Free energy of the spin-½ Ising antiferromagnet in a tilted field on the dual bow-tie lattice with two types of bond at T = 3

The infinite dual bow-tie lattice has sites A, B and C in each cell (x,y). With a bare letter meaning cell 0, the bonds of type 1 are the translates of A–B, A–B(1,0) and A–C(0,−1); those of type 2 are the translates of B–C and B–C(−1,0). Each site has Pauli matrices X, Y, Z, and H is the sum of ZᵢZⱼ over bonds of type 1, (1/2) ZᵢZⱼ over bonds of type 2 and −Xᵢ − 2 Zᵢ over sites. Bound f = −T ln tr e^(−H/T) per site.

Bounds are rounded outwards (lower ones down, upper ones up). Gaps and their scale Δ come from the printed numbers, and Δ is rounded up.

Cover the lattice with copies of a tile of N sites. The product of their Gibbs states gives Nf ≤ −T ln tr e^(−H_tile/T) + ⟨cut bonds⟩ (Gibbs–Bogoliubov).

The tile 1 = C(0,−1), 2 = A, 3 = B has these levels.
−5.573, −3.656, −√5, −2.139, 0.648, √5, 2.268, 8.452
With them unrounded, the trace is e^(1.86) + e^(1.22) + e^(0.75) + e^(0.71) + e^(−0.22) + … ≈ 15.75, and the cut bonds add 0.350, so f ≤ −2.6401.

These are the bounds from the tiles found to keep the most squared coupling, with times that leave out that search.
N | bonds kept | f ≤ | time
3 | 2 of 5 | −2.6401 | 0.02 s
6 | 5 of 10 | −2.6642 | 0.02 s
9 | 8 of 15 | −2.6731 | 0.4 s

Now order the sites by y, then x, then letter. Give each a shield, a few earlier sites, and let h be its bonds to earlier sites plus its field. By strong subadditivity, f is at least the mean over sites of ⟨h⟩ − T[S(site and shield) − S(shield)]. Each term alone is at least −T ln λmax(R), where R is e^(−h/T) traced over the site.
A has the earlier neighbour C(0,−1), and R has eigenvalues 2.226, 3.218. Its shield then grows by A(−1,0), C(−1,0), C(1,−1).
B has the earlier neighbours A, C(−1,0), A(−1,0), and R has eigenvalues 2.141 (×2), 2.372 (×2), 2.861 (×2), 3.662, 4.864. Its shield then grows by C(1,−1).
C has the earlier neighbour B, and R has eigenvalues 2.372, 2.861. Its shield then grows by A, C(1,−1), C(−1,0).
So −ln(3.218 × 4.864 × 2.861) gives f ≥ −3.81. The Markov entropy decomposition instead minimizes that mean over density matrices that agree wherever their images under H's symmetries overlap, with shields grown to k sites. Its gap to the best tiling's f ≤ −2.6731 is given relative to Δ = 0.652, the most that the best lower bound lets f lie below −T ln 2.
k | unknown averages | f ≥ | gap/Δ | time
1 | 128 | −2.8137 | 22% | 0.2 s
2 | 147 | −2.7556 | 13% | 0.2 s
3 | 295 | −2.7404 | 10% | 0.5 s
4 | 1235 | −2.7309 | 8.9% | 9 s

These are some uncertified averages in the density matrices that attain those bounds.
average | k = 1 | k = 2 | k = 4
⟨ZZ⟩ on A, B | −0.381 | −0.216 | −0.187
⟨ZZ⟩ on A, C(0,−1) | −0.136 | −0.159 | −0.126
⟨ZZ⟩ on B, C | −0.134 | −0.112 | −0.021
⟨X⟩ on A | 0.252 | 0.284 | 0.288
⟨Z⟩ on A | 0.226 | 0.243 | 0.250
⟨X⟩ on B | 0.279 | 0.287 | 0.291
⟨Z⟩ on B | 0.227 | 0.265 | 0.272
⟨X⟩ on C | 0.287 | 0.287 | 0.291
⟨Z⟩ on C | 0.393 | 0.370 | 0.390

With translations as the only lattice symmetry, k = 2 gives −2.7683. For comparison, the high-temperature series −T ln 2 − (37/12)T⁻¹ + (16/3)T⁻² − (2167/288)T⁻³ is no bound. It is set beside the bounds on f here.
T | k = 2 ≥ | tiles ≤ | series
12 | −8.551 | −8.529 | −8.542
6 | −4.573 | −4.530 | −4.559
3 | −2.756 | −2.673 | −2.793
3/2 | −2.031 | −1.892 | −2.954
3/4 | −1.807 | −1.650 | −12.985